Which types of cubic operator raise the lower bound

Example 1: ammonia oxide, in 6-31G

Ammonia oxide (H₃NO, SMILES [NH3+][O-]). Its nuclei are fixed at these points, in Å:
N 0 0.535 0
O 0 −0.811 0
H3 0.486 0.913 0.841
H4 −0.971 0.913 0
H5 0.486 0.913 −0.841
We keep 14 electrons in 22 localized RHF/6-31G orbitals, and freeze 4 core electrons. Filled in Hartree–Fock: 1 = σ(N–O), 2 = σ(N–H3), 3 = σ(N–H4), 4 = σ(N–H5), 5 = s(O), 6 = px(O), 7 = pz(O). Empty: 8 = σ*(N–O), 9 = σ*(N–H3), 10 = σ*(N–H4), 11 = σ*(N–H5). Outer (empty, and beyond the valence shells): 12–15 = s, px, py, pz on N; 16–19 = s, px, py, pz on O; 20 = s on H3; 21 = s on H4; 22 = s on H5.

H is the Hamiltonian in these orbitals, defined by its integrals rounded to doubles, and E₀ is its lowest singlet energy, in this finite basis and not the continuum. Energies are in millihartree, measured from the Hartree–Fock energy, rounded to −130.87967 hartree. Hartree–Fock means the solution that our iterations reach, which need not be the lowest. Bounds are proved, rounding errors included, and other numbers are only computed. The bounds are rounded outwards, and the windows between them come from the printed numbers, as do percentages. A solve can stop short of its optimum, usually by under 0.1 millihartree, so two solves of the same program can differ slightly.

A lower bound L comes from a semidefinite program that writes H − L as a sum of squares, plus terms that vanish at this electron number and spin. The P, Q and G conditions supply the squares O†O in which O is a sum of terms a_p a_q (P), of terms a†_p a†_q (Q), or of terms a†_p a_q and a constant (G). The T2′ condition supplies (C + u)†(C + u) + (C + v)(C + v)†, whose three-body parts cancel. Here C is a sum of cubic terms a†_p a_q a_r, and u and v are sums of single annihilators. We use the doublet part of T2′, in which C has spin ½ and is a sum of terms E_pq a_r, where E_pq = a†_p↑ a_q↑ + a†_p↓ a_q↓. The dual program minimizes the energy over one- and two-electron density matrices that give the vanishing terms a zero mean and no allowed square a negative one. No real state need have these relaxed density matrices. A square's mean is a quadratic form in its coefficients, so each condition says that this form's matrix has no negative eigenvalue. To write it, we normal-order the terms with respect to Hartree–Fock, and count distinct products of spin-orbital operators as orthonormal.

An upper bound comes from a trial state, for which we try two or more choices of orbitals and starting point, suggested by a rough solve with T2′, and keep the most promising. Apart from the bound, we compute the state's second-order perturbation correction, from a random sample of its terms if there are too many to sum.

A selected-CI trial state of about 1 million determinants in localized orbitals gives E₀ ≤ −254.9, and second-order perturbation theory would lower its energy by 0.84. P, Q and G give E₀ ≥ −320.4, so the window between the bounds is 65.5 wide.

The whole T2′ matrix has rows for 22³ = 10648 index triples pqr. It gives E₀ ≥ −257.5, a window of 2.6. We now build it up by type, with u and v ranging over all orbitals. We sort the orbitals into classes: n = 5–7 (filled, on one atom); f = 1–4 (other filled); e = 8–11 (empty valence); o = 12–22 (outer). A pattern such as o†no stands for the terms a†_p a_q a_r with p in o, one of q and r in n and the other in o, and ∗ is any orbital. Each round tries adding each of several patterns, and keeps the one that gains most per new triple. We stop after 11 rounds, or sooner if we have 94% of the whole matrix's gain or fewer than three candidates.

Before trying a change, we find the lowest and the fifth-lowest eigenvalue of the enlarged T2′ matrix at the present relaxed density matrices, in thousandths. A negative eigenvalue is a violation, and any above −0.05 is shown as 0.

We consider the patterns with at most one ∗. A round's candidates are those that hold under 45% of all triples and would add something, counting as one any that would add the same triples. If that makes 20 or more, we cut them down to those that would add at least 10% to our triples, or at least 2% of all triples. If there are more than twelve candidates, we make a quick estimate of the lowest eigenvalue with each, and try the seven with the lowest ratio of that to (new triples)^0.6, and four others at random.

Round 1. We try 11 of the 66 candidates.
pattern | new triples | lowest eigenvalue | fifth
n†fe | 96 | −2.1 | −0.6
n†fo | 264 | 0 | 0
f†n∗ | 492 | −2.3 | 0
f†fe | 128 | −4.8 | −2.8
f†ee | 64 | −6.7 | 0
f†e∗ | 640 | −11.7 | −5.3
e†nf | 96 | 0 | 0
e†ff | 64 | −2.7 | 0
o†ne | 264 | 0 | 0
∗†ff | 352 | −4.9 | −0.4
∗†ee | 352 | −7.4 | −0.3
Gains (here and below, from the unrounded bounds), largest first: f†e∗ 6.7, ∗†ff 2.1, f†fe 1.3, ∗†ee 1.3, f†ee 0.94, e†ff 0.16, n†fe 0.09, f†n∗ 0.01, n†fo 0.00, e†nf 0.00, o†ne 0.00.
We add f†ee, which makes 64 triples and gives E₀ ≥ −319.5, a window of 64.6.

Round 2, with f†ee. We try 11 of the 65 candidates.
pattern | new triples | lowest eigenvalue | fifth
n†nf | 72 | −4.5 | 0
n†no | 198 | −0.2 | 0
n†n∗ | 369 | −5.4 | −0.4
f†ff | 64 | −4.0 | −0.3
f†fe | 128 | −3.4 | −2.5
f†eo | 352 | −7.1 | 0
f†e∗ | 576 | −8.1 | −3.9
e†fe | 128 | −4.0 | −0.5
o†ff | 176 | 0 | 0
∗†fo | 1936 | −6.7 | −0.5
∗†ee | 288 | −1.6 | −0.3
Gains, largest first: ∗†fo 7.2, f†e∗ 5.8, f†eo 4.4, e†fe 2.1, f†ff 1.6, n†n∗ 1.4, n†nf 1.1, f†fe 1.1, ∗†ee 0.39, n†no 0.03, o†ff 0.01.
We add f†ff, which makes 128 triples and gives E₀ ≥ −317.9, a window of 63.0.

Round 3, with f†ee and f†ff. We try 11 of the 64 candidates.
pattern | new triples | lowest eigenvalue | fifth
n†nf | 72 | −3.4 | 0
n†ee | 48 | −1.8 | 0
n†e∗ | 480 | −6.7 | −1.5
f†fe | 128 | −3.0 | −1.5
f†fo | 352 | −0.5 | 0
f†eo | 352 | −6.4 | 0
f†e∗ | 576 | −7.4 | −3.3
f†o∗ | 1452 | −10.2 | 0
e†fe | 128 | −4.2 | −2.6
e†o∗ | 1452 | −5.0 | −0.5
o†no | 726 | −1.4 | −0.4
Gains, largest first: f†o∗ 11.1, f†e∗ 6.9, f†eo 5.9, e†o∗ 5.1, n†e∗ 3.3, e†fe 2.7, n†ee 0.91, o†no 0.84, n†nf 0.78, f†fe 0.77, f†fo 0.14.
We add e†fe, which makes 256 triples and gives E₀ ≥ −315.2, a window of 60.3.

Round 4, with f†ee, f†ff and e†fe. We try 11 of the 63 candidates.
pattern | new triples | lowest eigenvalue | fifth
n†nf | 72 | −3.8 | −0.5
n†fe | 96 | −2.7 | −0.9
n†ee | 48 | −1.8 | −0.2
n†e∗ | 480 | −6.0 | −2.3
f†ne | 96 | −0.5 | −0.1
f†eo | 352 | −5.7 | −0.7
f†e∗ | 576 | −6.9 | −2.0
e†ee | 64 | −1.0 | −0.2
o†ee | 176 | −0.2 | −0.1
∗†nf | 528 | −5.7 | −1.9
∗†ff | 288 | −2.3 | −1.0
Gains, largest first: f†e∗ 6.9, f†eo 5.8, n†e∗ 4.0, ∗†ff 2.6, ∗†nf 1.7, n†ee 1.3, n†nf 0.84, e†ee 0.34, n†fe 0.24, f†ne 0.16, o†ee 0.14.
We add n†ee, which makes 304 triples and gives E₀ ≥ −313.9, a window of 59.0.

Round 5, with f†ee, f†ff, e†fe and n†ee. We try 11 of the 61 candidates.
pattern | new triples | lowest eigenvalue | fifth
n†nf | 72 | −4.4 | −0.5
n†n∗ | 369 | −4.9 | −1.1
n†fe | 96 | −2.4 | −0.7
n†f∗ | 480 | −5.2 | −2.7
n†oo | 363 | −2.5 | −0.3
f†eo | 352 | −5.4 | −0.7
f†e∗ | 576 | −6.5 | −1.7
e†n∗ | 492 | −2.5 | −1.9
e†oo | 484 | −0.3 | 0
o†fo | 968 | −3.9 | −1.0
∗†nf | 528 | −5.3 | −1.7
Gains, largest first: f†e∗ 7.8, o†fo 7.7, f†eo 6.8, e†n∗ 1.8, n†n∗ 1.5, n†f∗ 1.5, ∗†nf 1.5, n†oo 1.3, n†nf 0.87, n†fe 0.27, e†oo 0.22.
We add f†eo, which makes 656 triples and gives E₀ ≥ −307.1, a window of 52.2.

Round 6, with f†ee, f†ff, e†fe, n†ee and f†eo. We try 11 of the 55 candidates.
pattern | new triples | lowest eigenvalue | fifth
n†nf | 72 | −6.8 | −0.2
n†ne | 72 | −0.8 | 0
n†n∗ | 369 | −7.2 | −1.6
n†f∗ | 480 | −7.4 | −1.5
n†eo | 264 | −4.1 | −0.4
n†e∗ | 432 | −5.1 | −1.3
f†fe | 128 | −2.4 | −0.2
f†f∗ | 576 | −3.3 | −1.7
o†ee | 176 | −0.2 | 0
o†e∗ | 1760 | −2.5 | −0.9
∗†nf | 528 | −7.6 | −1.6
Gains, largest first: n†e∗ 4.1, n†eo 3.2, o†e∗ 2.9, n†n∗ 2.6, ∗†nf 2.3, n†f∗ 2.2, n†nf 1.7, f†f∗ 1.5, f†fe 0.77, n†ne 0.28, o†ee 0.20.
We add n†nf, which makes 728 triples and gives E₀ ≥ −305.5, a window of 50.6.

Round 7, with f†ee, f†ff, e†fe, n†ee, f†eo and n†nf. We try 11 of the 53 candidates.
pattern | new triples | lowest eigenvalue | fifth
n†no | 198 | −0.5 | 0
n†eo | 264 | −4.9 | −0.3
n†e∗ | 432 | −6.1 | −1.3
n†oo | 363 | −3.7 | −0.2
n†o∗ | 1089 | −8.0 | −1.6
f†ne | 96 | −0.7 | 0
f†fe | 128 | −2.7 | −0.4
f†e∗ | 224 | −2.8 | −0.9
f†oo | 484 | −4.2 | 0
e†fo | 352 | −2.2 | −0.7
o†fe | 352 | −1.1 | −0.4
Gains, largest first: n†o∗ 8.2, f†oo 6.8, n†e∗ 4.2, n†eo 3.2, e†fo 3.2, n†oo 2.1, f†e∗ 1.1, o†fe 1.0, f†fe 0.86, n†no 0.25, f†ne 0.22.
We add f†oo, which makes 1212 triples and gives E₀ ≥ −298.6, a window of 43.7.

Round 8, with f†ee, f†ff, e†fe, n†ee, f†eo, n†nf and f†oo. We try 11 of the 46 candidates.
pattern | new triples | lowest eigenvalue | fifth
n†eo | 264 | −4.9 | −0.7
n†e∗ | 432 | −5.8 | −1.6
n†oo | 363 | −4.6 | −0.4
n†o∗ | 1089 | −8.6 | −2.0
f†fe | 128 | −3.1 | −0.3
f†f∗ | 576 | −4.2 | −1.5
f†e∗ | 224 | −3.2 | −1.3
e†eo | 352 | −0.8 | 0
o†ne | 264 | −2.2 | −0.1
o†no | 726 | −4.6 | −0.6
∗†ff | 288 | −1.6 | −0.6
Gains, largest first: n†o∗ 9.7, n†e∗ 4.6, o†no 4.5, n†eo 3.5, n†oo 3.0, f†f∗ 2.3, f†e∗ 1.5, ∗†ff 1.5, f†fe 1.3, o†ne 1.0, e†eo 0.95.
We add n†eo, which makes 1476 triples and gives E₀ ≥ −295.1, a window of 40.2.

Round 9, with f†ee, f†ff, e†fe, n†ee, f†eo, n†nf, f†oo and n†eo. We try 11 of the 44 candidates.
pattern | new triples | lowest eigenvalue | fifth
n†n∗ | 297 | −3.1 | −0.9
n†e∗ | 168 | −2.3 | −0.9
n†oo | 363 | −7.3 | −0.5
n†o∗ | 825 | −7.7 | −1.8
f†fo | 352 | −1.3 | −0.5
f†e∗ | 224 | −3.4 | −1.5
o†no | 726 | −6.1 | −1.1
o†fe | 352 | −1.1 | −0.3
o†f∗ | 1760 | −2.5 | −1.7
∗†nn | 198 | −3.0 | −0.7
∗†ee | 240 | −1.9 | −0.5
Gains, largest first: n†o∗ 6.2, o†no 5.8, n†oo 5.4, o†f∗ 3.8, f†e∗ 1.9, n†n∗ 1.8, ∗†nn 1.4, n†e∗ 1.0, ∗†ee 0.96, o†fe 0.68, f†fo 0.61.
We add n†oo, which makes 1839 triples and gives E₀ ≥ −289.7, a window of 34.8.

Round 10, with f†ee, f†ff, e†fe, n†ee, f†eo, n†nf, f†oo, n†eo and n†oo. We try 11 of the 40 candidates.
pattern | new triples | lowest eigenvalue | fifth
n†n∗ | 297 | −3.8 | −0.8
n†f∗ | 408 | −3.0 | −1.2
f†f∗ | 576 | −4.2 | −2.2
f†e∗ | 224 | −3.4 | −2.2
o†fo | 968 | −1.6 | −0.9
o†eo | 968 | −0.8 | −0.6
o†oo | 1331 | −0.5 | −0.3
∗†nn | 198 | −2.9 | −0.8
∗†ne | 528 | −3.6 | −1.7
∗†fe | 576 | −4.2 | −2.6
∗†eo | 1320 | −1.6 | −1.1
Gains, largest first: ∗†fe 3.5, f†f∗ 3.4, ∗†ne 2.9, n†n∗ 2.5, f†e∗ 2.3, ∗†eo 2.1, o†fo 1.8, n†f∗ 1.4, ∗†nn 1.4, o†eo 1.1, o†oo 0.66.
We add f†e∗, which makes 2063 triples and gives E₀ ≥ −287.4, a window of 32.5.

Round 11, with f†ee, f†ff, e†fe, n†ee, f†eo, n†nf, f†oo, n†eo, n†oo and f†e∗. We try 11 of the 37 candidates.
pattern | new triples | lowest eigenvalue | fifth
n†n∗ | 297 | −4.2 | −1.5
n†f∗ | 408 | −3.3 | −0.6
e†n∗ | 492 | −3.3 | −2.0
e†e∗ | 512 | −3.6 | −2.7
e†o∗ | 1452 | −2.5 | −1.9
o†nf | 264 | −0.4 | −0.1
o†oo | 1331 | −0.8 | −0.6
∗†ne | 432 | −3.2 | −1.4
∗†ff | 288 | −2.4 | −0.9
∗†fe | 448 | −3.1 | −0.7
∗†ee | 240 | −3.4 | −2.0
Gains, largest first: e†o∗ 4.6, e†e∗ 4.5, ∗†ff 2.7, n†n∗ 2.5, ∗†ee 2.4, e†n∗ 2.4, ∗†ne 2.3, ∗†fe 1.7, n†f∗ 1.3, o†oo 1.0, o†nf 0.15.
We add ∗†ee, which makes 2303 triples and gives E₀ ≥ −285.0, a window of 30.1.

So 22% of the triples gain 35.4 of the possible 62.9, or 56%.

Example 2: difluoramine with the three bonds at N each 40° out of plane, in 6-31G

The definitions and methods carry over from above, with every symbol now referring to this example.

Difluoramine (F₂HN, SMILES FNF, with its heavy atoms numbered from the left), with the three bonds at N each 40° out of plane. Its nuclei are fixed at these points, in Å:
F1 0.216 0.226 −0.914
N −0.583 −0.422 0
F3 0.216 0.226 0.914
H 0.19 −1.111 0
We keep 20 electrons in 26 localized RHF/6-31G orbitals, and freeze 6 core electrons. Filled in Hartree–Fock: 1 = s(F1), 2 = p(F1), 3 = p′(F1), 4 = σ(F1–N), 5 = sp(N), 6 = σ(N–F3), 7 = σ(N–H), 8 = s(F3), 9 = p(F3), 10 = p′(F3). Empty: 11 = σ*(F1–N), 12 = σ*(N–F3), 13 = σ*(N–H). Outer (empty, and beyond the valence shells): 14–17 = s, px, py, pz on F1; 18–21 = s, px, py, pz on N; 22–25 = s, px, py, pz on F3; 26 = s on H.

Energies are in millihartree, measured from the Hartree–Fock energy, rounded to −253.58212 hartree.

A selected-CI trial state of about 2 million determinants in localized orbitals gives E₀ ≤ −375.6, and second-order perturbation theory would lower its energy by 2.9. P, Q and G give E₀ ≥ −458.4, so the window between the bounds is 82.8 wide.

The whole T2′ matrix has rows for 26³ = 17576 index triples pqr. It gives E₀ ≥ −381.1, a window of 5.5. We now build it up by type, with u and v ranging over all orbitals. We sort the orbitals into classes: f = 1–10 (filled); e = 11–13 (empty valence); o = 14–26 (outer). A pattern such as o†fo stands for the terms a†_p a_q a_r with p in o, one of q and r in f and the other in o, and ∗ is any orbital. Each round tries adding each of several patterns, and keeps the one that gains most.

We consider the patterns with at most one ∗. If there are more than twelve candidates, we make a quick estimate of the lowest eigenvalue with each, and try the seven with the lowest estimates, and four others at random.

Round 1. We try 11 of the 33 candidates.
pattern | new triples | lowest eigenvalue | fifth
f†ff | 1000 | −4.0 | −1.9
f†fe | 600 | −6.5 | −3.3
f†f∗ | 4200 | −10.0 | −6.8
f†e∗ | 1470 | −13.2 | −5.7
f†o∗ | 5070 | −6.0 | −3.0
e†fe | 180 | −1.3 | 0
e†f∗ | 1260 | −4.7 | −2.8
o†fe | 780 | 0 | 0
o†oo | 2197 | −0.6 | −0.1
∗†ff | 2600 | −16.6 | −6.2
∗†fe | 1560 | −7.0 | −3.6
Gains (here and below, from the unrounded bounds), largest first: ∗†ff 28.6, f†f∗ 11.2, f†e∗ 7.4, f†o∗ 5.6, e†f∗ 2.1, ∗†fe 1.6, f†fe 0.88, f†ff 0.24, e†fe 0.02, o†oo 0.02, o†fe 0.00.
We add ∗†ff, which makes 2600 triples and gives E₀ ≥ −429.8, a window of 54.2.

Round 2, with ∗†ff. We try 11 of the 23 candidates.
pattern | new triples | lowest eigenvalue | fifth
f†fe | 600 | −12.1 | −5.0
f†f∗ | 3200 | −13.6 | −6.5
f†e∗ | 1470 | −12.7 | −8.3
e†f∗ | 960 | −7.5 | −4.5
e†o∗ | 1521 | −5.2 | −2.2
o†fe | 780 | −4.0 | −3.0
o†fo | 3380 | −4.7 | −3.3
o†e∗ | 1911 | −8.5 | −3.8
o†o∗ | 6591 | −8.0 | −4.7
∗†fe | 1560 | −14.5 | −7.9
∗†oo | 4394 | −4.3 | −2.5
Gains, largest first: ∗†fe 17.5, o†o∗ 15.4, f†f∗ 15.3, f†e∗ 11.8, o†e∗ 10.4, o†fo 9.7, e†f∗ 9.4, o†fe 6.7, e†o∗ 6.3, f†fe 5.9, ∗†oo 5.3.
We add ∗†fe, which makes 4160 triples and gives E₀ ≥ −412.4, a window of 36.8.

Round 3, with ∗†ff and ∗†fe. We try 11 of the 16 candidates.
pattern | new triples | lowest eigenvalue | fifth
f†fo | 2600 | −3.2 | −1.9
f†eo | 780 | −2.3 | −0.7
f†e∗ | 870 | −4.9 | −1.0
f†o∗ | 5070 | −5.3 | −3.3
e†oo | 507 | −0.3 | −0.1
o†fo | 3380 | −4.6 | −3.4
o†e∗ | 1131 | −3.9 | −2.1
o†oo | 2197 | −2.2 | −1.3
o†o∗ | 6591 | −5.3 | −4.8
∗†fo | 6760 | −5.7 | −4.4
∗†oo | 4394 | −3.9 | −2.4
Gains, largest first: ∗†fo 21.2, o†o∗ 18.1, f†o∗ 15.9, o†fo 13.3, f†fo 7.2, ∗†oo 6.5, o†e∗ 6.2, f†e∗ 5.1, o†oo 2.8, f†eo 2.4, e†oo 0.64.
We add ∗†fo, which makes 10920 triples and gives E₀ ≥ −391.2, a window of 15.6.

Round 4, with ∗†ff, ∗†fe and ∗†fo. We try 11 of the 18 candidates.
pattern | new triples | lowest eigenvalue | fifth
f†ee | 90 | −2.2 | −0.5
f†e∗ | 870 | −3.0 | −0.7
f†oo | 1690 | −0.5 | −0.2
e†oo | 507 | −0.2 | −0.1
o†ee | 117 | −0.9 | −0.4
o†eo | 1014 | −1.5 | −0.5
o†e∗ | 1131 | −1.9 | −0.8
o†oo | 2197 | −0.5 | −0.2
o†o∗ | 3211 | −1.7 | −0.7
∗†ee | 234 | −2.2 | −1.2
∗†eo | 2028 | −1.8 | −0.7
Gains, largest first: f†e∗ 5.9, ∗†eo 4.1, ∗†ee 3.8, f†ee 2.9, o†o∗ 2.9, o†e∗ 2.8, o†eo 2.1, f†oo 1.1, o†oo 1.1, o†ee 0.70, e†oo 0.28.
We add f†e∗, which makes 11790 triples and gives E₀ ≥ −385.3, a window of 9.7.

So 67% of the triples gain 73.1 of the possible 77.3, or 95%.

Example 3: protonated hydrogen cyanide with its N–H4 bond stretched to 1.30 Å, in 6-31G

The definitions and methods carry over from above, with every symbol now referring to this example.

Protonated hydrogen cyanide (CH₂N⁺, SMILES C#[NH+]), with its N–H4 bond stretched from 1.02 to 1.30 Å. Its nuclei are fixed at these points, in Å:
C 0 0 0.619
N 0 0 −0.514
H3 0 0 1.694
H4 0 0 −1.814
We keep 10 electrons in 20 localized RHF/6-31G orbitals, and freeze 4 core electrons. Filled in Hartree–Fock: 1 = σ(C–N), 2 = πx(C–N), 3 = πy(C–N), 4 = σ(C–H3), 5 = σ(N–H4). Empty: 6 = σ*(C–N), 7 = πx*(C–N), 8 = πy*(C–N), 9 = σ*(C–H3), 10 = σ*(N–H4). Outer (empty, and beyond the valence shells): 11–14 = s, px, py, pz on C; 15–18 = s, px, py, pz on N; 19 = s on H3; 20 = s on H4.

Energies are in millihartree, measured from the Hartree–Fock energy, rounded to −93.07145 hartree.

A selected-CI trial state of about 500,000 determinants in natural orbitals gives E₀ ≤ −229.2, and second-order perturbation theory would lower its energy by 0.08. P, Q and G give E₀ ≥ −274.0, so the window between the bounds is 44.8 wide.

The whole T2′ matrix has rows for 20³ = 8000 index triples pqr. It gives E₀ ≥ −231.0, a window of 1.8. We now build it up by type, with u and v ranging over all orbitals. We sort the orbitals into classes: c = 2, 3, 7, 8 (most correlated, with an occupation in the trial state more than 0.06 from Hartree–Fock's); f = 1, 4, 5 (other filled); e = 6, 9, 10 (other empty valence); o = 11–20 (outer). A pattern such as o†co stands for the terms a†_p a_q a_r with p in o, one of q and r in c and the other in o, and ∗ is any orbital. Each round tries adding each of several patterns, and keeps the one that gains most per new triple.

We consider the patterns with at most one ∗. If there are more than twelve candidates, we make a quick estimate of the lowest eigenvalue with each, and try the seven with the lowest ratio of that to (new triples)^0.6, and four others at random.

Round 1. We try 11 of the 66 candidates.
pattern | new triples | lowest eigenvalue | fifth
c†cc | 64 | −4.5 | −3.4
c†cf | 96 | −5.2 | 0
c†ce | 96 | 0 | 0
c†c∗ | 576 | −9.4 | −5.7
f†ff | 27 | −2.2 | 0
f†fe | 54 | −3.9 | −1.8
f†f∗ | 333 | −4.8 | −3.2
e†co | 240 | 0 | 0
o†fe | 180 | 0 | 0
o†oo | 1000 | 0 | 0
∗†cc | 320 | −5.5 | −4.6
Gains (here and below, from the unrounded bounds), largest first: c†c∗ 2.0, f†f∗ 1.1, ∗†cc 1.0, f†fe 0.61, c†cc 0.40, c†cf 0.20, f†ff 0.04, c†ce 0.00, e†co 0.00, o†fe 0.00, o†oo 0.00.
We add f†fe, which makes 54 triples and gives E₀ ≥ −273.4, a window of 44.2.

Round 2, with f†fe. We try 11 of the 65 candidates.
pattern | new triples | lowest eigenvalue | fifth
c†cc | 64 | −4.2 | −3.4
c†cf | 96 | −6.0 | −2.3
c†c∗ | 576 | −9.7 | −7.3
f†f∗ | 279 | −2.2 | −1.0
e†cc | 48 | −0.6 | 0
e†ff | 27 | −3.5 | −1.1
e†fe | 54 | −1.2 | −0.3
e†ee | 27 | −1.6 | −0.4
∗†cc | 320 | −6.1 | −4.3
∗†co | 1600 | −0.7 | −0.5
∗†ff | 180 | −4.2 | −1.8
Gains, largest first: c†c∗ 4.0, c†cf 1.7, ∗†ff 1.5, ∗†cc 1.4, e†ff 0.86, f†f∗ 0.45, e†ee 0.42, c†cc 0.36, ∗†co 0.30, e†fe 0.20, e†cc 0.08.
We add e†ff, which makes 81 triples and gives E₀ ≥ −272.6, a window of 43.4.

Round 3, with f†fe and e†ff. We try 11 of the 64 candidates.
pattern | new triples | lowest eigenvalue | fifth
c†cc | 64 | −3.8 | −3.0
c†cf | 96 | −6.8 | −3.7
c†c∗ | 576 | −10.6 | −8.5
f†ff | 27 | −0.8 | −0.2
e†cc | 48 | −3.1 | 0
e†ce | 72 | 0 | 0
e†ee | 27 | −3.3 | −0.9
e†e∗ | 333 | −4.3 | −1.7
o†cf | 240 | −1.3 | −0.3
∗†cc | 320 | −5.8 | −4.8
∗†cf | 480 | −7.5 | −4.8
Gains, largest first: c†c∗ 5.4, ∗†cf 4.9, c†cf 3.0, ∗†cc 2.7, e†e∗ 1.5, e†ee 0.82, e†cc 0.57, o†cf 0.46, c†cc 0.30, f†ff 0.16, e†ce 0.00.
We add c†cf, which makes 177 triples and gives E₀ ≥ −269.6, a window of 40.4.

Round 4, with f†fe, e†ff and c†cf. We try 11 of the 63 candidates.
pattern | new triples | lowest eigenvalue | fifth
c†cc | 64 | −3.8 | −2.7
c†ce | 96 | −4.5 | −2.6
c†fo | 240 | −1.3 | −0.5
f†cc | 48 | −3.9 | −2.9
f†ff | 27 | −1.4 | −0.2
e†cc | 48 | −4.0 | −1.2
e†co | 240 | −0.5 | −0.1
e†ee | 27 | −1.8 | −0.7
o†ee | 90 | −1.4 | −0.3
∗†cc | 320 | −5.8 | −4.4
∗†ee | 180 | −2.4 | −1.3
Gains, largest first: ∗†cc 4.3, ∗†ee 2.4, e†cc 1.8, c†ce 1.7, f†cc 1.6, e†ee 1.0, o†ee 1.0, c†fo 0.57, c†cc 0.31, f†ff 0.30, e†co 0.19.
We add e†cc, which makes 225 triples and gives E₀ ≥ −267.8, a window of 38.6.

Round 5, with f†fe, e†ff, c†cf and e†cc. We try 11 of the 62 candidates.
pattern | new triples | lowest eigenvalue | fifth
c†cc | 64 | −4.4 | −3.2
c†ce | 96 | −3.6 | −1.9
f†cc | 48 | −4.8 | −3.2
f†c∗ | 432 | −6.0 | −3.7
f†ff | 27 | −1.5 | −0.2
f†oo | 300 | −0.1 | 0
e†ce | 72 | 0 | 0
e†co | 240 | −0.7 | −0.1
e†ee | 27 | −1.5 | −0.4
o†e∗ | 1110 | −2.7 | −1.3
∗†cc | 272 | −4.9 | −4.1
Gains, largest first: o†e∗ 5.0, ∗†cc 2.6, f†c∗ 2.1, c†ce 1.7, f†cc 1.6, e†ee 0.82, c†cc 0.43, f†ff 0.38, e†co 0.25, f†oo 0.01, e†ce 0.00.
We add f†cc, which makes 273 triples and gives E₀ ≥ −266.2, a window of 37.0.

Round 6, with f†fe, e†ff, c†cf, e†cc and f†cc. We try 11 of the 58 candidates.
pattern | new triples | lowest eigenvalue | fifth
c†cc | 64 | −1.8 | 0
c†ce | 96 | −2.5 | −1.7
c†fe | 72 | 0 | 0
e†fe | 54 | −2.1 | −0.7
e†f∗ | 306 | −3.0 | −1.0
e†oo | 300 | −0.8 | 0
o†ff | 90 | −1.8 | −0.4
o†o∗ | 3000 | −2.1 | −1.6
∗†ff | 153 | −2.0 | −1.0
∗†ee | 180 | −2.4 | −1.2
∗†eo | 1200 | −2.6 | −0.9
Gains, largest first: o†o∗ 6.1, ∗†eo 3.6, ∗†ff 2.5, ∗†ee 2.4, e†f∗ 2.1, o†ff 1.7, c†ce 1.6, e†fe 1.0, e†oo 0.30, c†cc 0.00, c†fe 0.00.
We add o†ff, which makes 363 triples and gives E₀ ≥ −264.5, a window of 35.3.

Round 7, with f†fe, e†ff, c†cf, e†cc, f†cc and o†ff. We try 11 of the 55 candidates.
pattern | new triples | lowest eigenvalue | fifth
c†cc | 64 | −1.9 | −0.5
c†ce | 96 | −2.5 | −1.8
c†co | 320 | −0.5 | −0.3
c†f∗ | 348 | −1.1 | −0.5
f†fo | 180 | −1.3 | −0.3
e†fe | 54 | −2.0 | −0.7
e†f∗ | 306 | −2.8 | −0.9
o†cf | 240 | −2.6 | −0.8
o†f∗ | 1020 | −2.8 | −1.7
∗†ff | 63 | −2.0 | −0.4
∗†ee | 180 | −2.1 | −0.9
Gains, largest first: o†f∗ 5.0, o†cf 3.6, e†f∗ 2.1, c†ce 1.7, ∗†ee 1.7, e†fe 1.1, f†fo 0.95, ∗†ff 0.81, c†f∗ 0.70, c†co 0.39, c†cc 0.14.
We add e†fe, which makes 417 triples and gives E₀ ≥ −263.4, a window of 34.2.

Round 8, with f†fe, e†ff, c†cf, e†cc, f†cc, o†ff and e†fe. We try 11 of the 54 candidates.
pattern | new triples | lowest eigenvalue | fifth
c†cc | 64 | −1.6 | −0.3
c†ce | 96 | −2.1 | −1.6
c†eo | 240 | −0.5 | −0.2
f†fo | 180 | −1.2 | −0.4
f†f∗ | 279 | −2.6 | −1.1
e†e∗ | 279 | −2.2 | −0.9
e†oo | 300 | −0.8 | 0
o†cf | 240 | −2.5 | −0.8
o†eo | 600 | −1.2 | −0.5
∗†ff | 63 | −2.2 | −0.9
∗†ee | 180 | −1.9 | −0.9
Gains, largest first: o†cf 3.9, f†f∗ 2.3, o†eo 2.0, c†ce 1.9, e†e∗ 1.6, ∗†ff 1.5, ∗†ee 1.5, f†fo 0.97, e†oo 0.35, c†eo 0.33, c†cc 0.09.
We add ∗†ff, which makes 480 triples and gives E₀ ≥ −261.9, a window of 32.7.

Round 9, with f†fe, e†ff, c†cf, e†cc, f†cc, o†ff, e†fe and ∗†ff. We try 11 of the 53 candidates.
pattern | new triples | lowest eigenvalue | fifth
c†cc | 64 | −3.6 | −1.4
c†ce | 96 | −2.4 | −1.3
c†c∗ | 480 | −4.0 | −2.2
c†e∗ | 444 | −3.6 | −1.7
f†co | 240 | −2.4 | −0.2
f†e∗ | 279 | −2.0 | −0.3
e†e∗ | 279 | −2.1 | −0.6
o†cf | 240 | −2.5 | −0.8
o†co | 800 | −1.1 | −0.6
o†fe | 180 | −0.7 | −0.2
∗†cc | 224 | −4.1 | −1.6
Gains, largest first: c†c∗ 4.3, o†cf 3.9, c†e∗ 3.4, c†ce 2.3, ∗†cc 1.6, o†co 1.5, f†e∗ 1.3, f†co 1.2, e†e∗ 1.2, o†fe 0.65, c†cc 0.49.
We add c†ce, which makes 576 triples and gives E₀ ≥ −259.6, a window of 30.4.

Round 10, with f†fe, e†ff, c†cf, e†cc, f†cc, o†ff, e†fe, ∗†ff and c†ce. We try 11 of the 52 candidates.
pattern | new triples | lowest eigenvalue | fifth
c†cc | 64 | −3.4 | −1.3
c†c∗ | 384 | −3.7 | −2.0
c†eo | 240 | −1.7 | −0.5
f†co | 240 | −2.8 | −0.3
f†c∗ | 384 | −2.8 | −0.3
f†eo | 180 | −0.8 | −0.1
f†o∗ | 900 | −4.3 | −0.9
e†co | 240 | −2.1 | −0.6
o†cf | 240 | −2.5 | −0.7
o†eo | 600 | −1.0 | −0.5
∗†cc | 224 | −3.8 | −1.6
Gains, largest first: f†o∗ 4.8, o†cf 3.9, c†c∗ 2.0, ∗†cc 1.8, f†co 1.7, f†c∗ 1.7, o†eo 1.7, c†eo 1.1, e†co 0.92, f†eo 0.78, c†cc 0.64.
We add o†cf, which makes 816 triples and gives E₀ ≥ −255.7, a window of 26.5.

Round 11, with f†fe, e†ff, c†cf, e†cc, f†cc, o†ff, e†fe, ∗†ff, c†ce and o†cf. We try 11 of the 45 candidates.
pattern | new triples | lowest eigenvalue | fifth
c†c∗ | 384 | −4.1 | −2.4
c†eo | 240 | −1.0 | −0.2
c†o∗ | 1200 | −2.9 | −1.3
f†co | 240 | −2.3 | −0.3
f†c∗ | 384 | −2.3 | −0.3
f†o∗ | 900 | −3.7 | −0.8
o†cc | 160 | −2.2 | −0.2
o†ce | 240 | −1.6 | −1.0
o†e∗ | 1110 | −2.0 | −1.5
∗†cc | 224 | −4.3 | −2.2
∗†oo | 2000 | −1.6 | −1.0
Gains, largest first: c†o∗ 4.5, o†e∗ 4.5, f†o∗ 4.3, ∗†oo 3.4, ∗†cc 2.9, c†c∗ 2.3, o†cc 1.8, o†ce 1.8, f†co 1.5, f†c∗ 1.5, c†eo 0.72.
We add ∗†cc, which makes 1040 triples and gives E₀ ≥ −252.8, a window of 23.6.

So 13% of the triples gain 21.2 of the possible 43.0, or 49%.